Eight s and d bosons between the U(5), O(6) and SU(3) limits: the lowest L = 0 level

In the interacting boson model of a nucleus, eight bosons occupy one s and five d states. With n_d the number of d bosons, d̃_m = (−1)^m d_(−m) and T_k = [d† × d̃] coupled to rank k,
H = 15 n_d − Q·Q + 5 T₄·T₄, Q = d†s + s†d̃ − 0.8 (√7/2) T₂,
in units of the quadrupole strength. Bound E, the lowest energy with angular momentum L = 0.

After allowing for any numerical error, bounds are rounded outwards (lower ones down, upper ones up), and gaps come from the printed numbers. In the pair matrices, diagonal elements are rounded down, and the others away from zero.

Q = 0.2 Q′ + 0.8 Q″ mixes generators of O(6) and SU(3), so Q·Q = 0.2 Q′·Q′ + 0.8 Q″·Q″ − 0.28 T₂·T₂. In the labels σ of O(6) and τ of O(5), Q′·Q′ = σ(σ + 4) − τ(τ + 3), while Q″·Q″ = C/2 − 3L(L + 1)/8 with the SU(3) Casimir C = λ² + μ² + λμ + 3λ + 3μ, and T₂·T₂ = [4n_d(n_d + 5) − 4τ(τ + 3) + L(L + 1)]/14. Also T₄·T₄ = 18n_d(n_d + 5)/35 − [3τ(τ + 3) + L(L + 1)]/14. So at L = 0, H = f − 0.2 σ(σ + 4) − 0.4 C, with f = (989/35) n_d + (464/175) n_d² − (333/350) τ(τ + 3), and E is at least the sum of the parts' minima. This L allows τ = 0, 3, 6 with n_d = τ, τ + 2, …, and f is least at n_d = 0, τ = 0. With σ ≤ 8 and C ≤ 16·19 (at λ = 16, μ = 0), E ≥ 0 − 19.2 − 121.6 ≥ −140.80. The first two parts both conserve τ, and together are tridiagonal in n_d, since σ(σ + 4) = 8·12 − P†P with P = d̃·d̃ − s². At τ = 0 the diagonal is (−8, 55.92, 25244/175, 44974/175, 68976/175) and the off-diagonal −0.2·(√560, √840, √648, √176), with no eigenvalue below −8.35. Next, τ = 3 has none below 76.13 and τ = 6 none below 194.79. So E ≥ −8.35 − 121.6 ≥ −129.95.

H is also a sum over 28 pairs, once one-body terms are shared among 7 partners. On the pair states (s², d²) of spin 0, (sd, d²) of spin 2 and d² of spin 4, the pair Hamiltonian, rounded so that its lowest eigenvalues can only fall, is [−1.4286, −4.4722; −4.4722, 22.0114], [0.4114, 2.9934; 2.9934, 11.8742] and 5.7542, with lowest eigenvalues ≥ −2.2529, −0.3233 and 5.7542. So E ≥ 28·(−2.2529) ≥ −63.09. Fixing ⟨L·L⟩ = 0 gives −57.33. That optimum is no state, since its unrounded moments give ⟨T₃·T₃⟩ ≈ −0.91.

Squares of one-body operators can't be negative, so they can be subtracted from H first, as can any multiple of L·L, which vanishes in this sector. The best choice, rounded, is O₁†·O₁ + 0.742 L·L, with O₁ = −0.28 d†s + 0.98 s†d̃ + 0.32 (√7/2) T₂. The pair matrices become [−1.5406, −3.245; −3.245, 28.9594], [−1.4822, 2.5743; 2.5743, 14.8054] and −1.8818, with lowest eigenvalues ≥ −1.8821, −1.8794 and −1.8818. So E ≥ 28·(−1.8821) ≥ −52.70. Unrounded, the bound is −52.69. Reoptimized, it falls to −54.33 without the squares of rank 2, while any other one kind can be left out to these digits.

The lowest L = 0 states of the three symmetry limits, and diagonalization (105 states), give upper bounds. The relaxations' moments are uncertified.
source | bound on E | ⟨n_d⟩ | ⟨n_d²⟩ | ⟨Q·Q⟩ | ⟨T₄·T₄⟩
U(5) vibrator | ≤ −39.99 | 0 | 0 | 40.00 | 0
O(6) γ-soft rotor | ≤ 12.84 | 3.11 | 12.06 | 104.84 | 14.20
SU(3) rotor | ≤ 63.81 | 4.98 | 26.80 | 133.93 | 24.62
diagonalization | ≤ −52.35 | 0.53 | 1.24 | 69.91 | 1.93
with squares (40 ms) | ≥ −52.69 | 0.54 | 1.35 | 71.06 | 2.04
pairs and L·L (20 ms) | ≥ −57.33 | 0.30 | 2.43 | 73.97 | 2.42
So −52.69 ≤ E ≤ −52.35, with the lower bound from the unrounded squares, which aren't printed. Relative to the quadrupole energy 69.91, the gaps are 127% for the separate Casimirs, 111% for the tridiagonal bound, 7.1% for pairs with ⟨L·L⟩ fixed and 0.49% with squares.

Two lower bounds and the upper bound, for even L up to 8:
L | tridiagonal | with squares | E ≤
0 | −129.95 | −52.69 | −52.35
2 | −105.83 | −48.20 | −40.83
4 | −78.19 | −37.62 | −24.86
6 | −47.03 | −20.90 | −4.45
8 | −12.38 | 1.94 | 20.27
E(2) − E(0) lies between 4.15 and 11.86, and the ratio [E(4) − E(0)]/[E(2) − E(0)] between 1.27 and 6.63.